Closed walks for free fermions on the infinite square lattice of linked tetrahedra

Each site has one fermion mode, and the number of particles is free. Letters name the sites of a cell, subscripts give the cell's coordinates, and H is the sum of h over all translations. Enclose the ground-state energy per cell, e₀, for
  (a) h = (a₀₀†b₀₀ + b₀₀†c₀₀ + c₀₀†d₀₀ + a₀₀†d₀₀ − a₀₀†c₀₀ − b₀₀†d₀₀ − c₀₀†a₁₀ − d₀₀†b₀₁ + h.c.)
  (b) h = (−a₀₀†b₀₀ − b₀₀†c₀₀ − c₀₀†d₀₀ − a₀₀†d₀₀ − 2a₀₀†c₀₀ − 2b₀₀†d₀₀ − c₀₀†a₁₀ − d₀₀†b₀₁ + h.c.)
  (c) h = (−3a₀₀†b₀₀ − 3b₀₀†c₀₀ − 3c₀₀†d₀₀ − 3a₀₀†d₀₀ − a₀₀†c₀₀ − b₀₀†d₀₀ − 2c₀₀†a₁₀ − 2d₀₀†b₀₁ + h.c.)

Bounds, including intermediate ones, are rounded outwards (lower ones down, upper ones up). Percentages come from the rounded numbers as printed.

(a) Let T be the one-particle matrix, with traces per cell. Filling its negative levels gives e₀ = (tr T − S)/2, with S = tr |T|. S is bounded through the traces of powers of T, which are sums over closed walks. Here tr T = 0. Applied to each site's unit vector, T, T² and T³ give the nonzero amplitudes (with × marking repeats)
  site a (and b, c, d, in another order): {−1 ×2, 1 ×2}, {−2 ×2, −1 ×4, 1 ×2, 2, 4}, {−9, −7, −6, −2 ×2, −1 ×6, 1 ×6, 2 ×4, 9 ×2}
Their squared norms add up to tr T² = 4·4 = 16, tr T⁴ = 4·34 = 136 and tr T⁶ = 4·364 = 1456. By Hölder's inequality, √((tr T²)³/tr T⁴) ≤ S ≤ √(n tr T²) for n sites. That is √(16³/136) ≤ S ≤ √(4·16), or 5.4879 ≤ S ≤ 8.

By the rows' sums of absolute values, every level has a size x between 0 and 4. Sum over the levels a polynomial that is nonnegative there, and whose only odd power is x:
  (2x − 3)²(4 − x)(x + 7) = −4x⁴ + 139x² − 363x + 252, so S ≤ (−4·136 + 139·16 + 252·4)/363 = 896/121 ≤ 7.4050
  (2x² − 9x + 8)²(4x² + 36x + 97) = 16x⁶ − 456x⁴ + 6033x² − 11664x + 6208, so S ≤ (16·1456 − 456·136 + 6033·16 + 6208·4)/11664 = 5165/729 ≤ 7.0851
  x(2x − 5)²(4 − x)(36x² + 324x + 845) = −144x⁶ + 4504x⁴ − 56325x² + 84500x, so S ≥ (144·1456 − 4504·136 + 56325·16)/84500 ≥ 5.8972
Finally, e₀ = −S/2.

Hence −3.5426 ≤ e₀ ≤ −2.9486, a gap of 20% of the upper bound's depth below the spectrum's mean (at 0). A grid of wavevectors gives −3.185 (uncertified).

(b) Here tr T = 0. Applied to each site's unit vector, T, T² and T³ give the nonzero amplitudes
  site a (and b, c, d): {−2, −1 ×3}, {1 ×4, 2 ×3, 4 ×2, 7}, {−24, −18 ×2, −13, −12, −4 ×5, −2 ×7, −1 ×6}
So tr T² = 4·7 = 28, tr T⁴ = 4·97 = 388 and tr T⁶ = 4·1651 = 6604. By Hölder's inequality, √(28³/388) ≤ S ≤ √(4·28), or 7.5217 ≤ S ≤ 10.5831.

Now x ≤ 5:
  (x − 2)²(5 − x)(x + 9) = −x⁴ + 57x² − 196x + 180, so S ≤ (−388 + 57·28 + 180·4)/196 = 482/49 ≤ 9.8368
  (x² − 6x + 7)²(x² + 12x + 43) = x⁶ − 51x⁴ + 1191x² − 3024x + 2107, so S ≤ (6604 − 51·388 + 1191·28 + 2107·4)/3024 = 1787/189 ≤ 9.4551
  x(x − 3)²(5 − x)(11x² + 121x + 384) = −11x⁶ + 518x⁴ − 9531x² + 17280x, so S ≥ (11·6604 − 518·388 + 9531·28)/17280 = 481/60 ≥ 8.0166
Finally, e₀ = −S/2.

Hence −4.7276 ≤ e₀ ≤ −4.0083, a gap of 18% of the upper bound's depth below the spectrum's mean (at 0). A grid of wavevectors gives −4.450.

(c) Here tr T = 0. Applied to each site's unit vector, T, T² and T³ give the nonzero amplitudes
  site a (and b, c, d): {−3 ×2, −2, −1}, {2 ×2, 6 ×6, 18, 23}, {−141 ×2, −84, −63, −54, −36 ×2, −18 ×4, −12 ×6, −6 ×4, −4, −2}
So tr T² = 4·23 = 92, tr T⁴ = 4·1077 = 4308 and tr T⁶ = 4·58619 = 234476. By Hölder's inequality, √(92³/4308) ≤ S ≤ √(4·92), or 13.4444 ≤ S ≤ 19.1834.

Now x ≤ 9:
  (2x − 7)²(9 − x)(x + 16) = −4x⁴ + 723x² − 4375x + 7056, so S ≤ (−4·4308 + 723·92 + 7056·4)/4375 ≤ 17.7162
  (x² − 10x + 19)²(x² + 20x + 119) = x⁶ − 143x⁴ + 9183x² − 38000x + 42959, so S ≤ (234476 − 143·4308 + 9183·92 + 42959·4)/38000 ≤ 16.7133
Finally, e₀ = −S/2.

Hence −8.3567 ≤ e₀ ≤ −6.7222, a gap of 24% of the upper bound's depth below the spectrum's mean (at 0). A grid of wavevectors gives −7.814.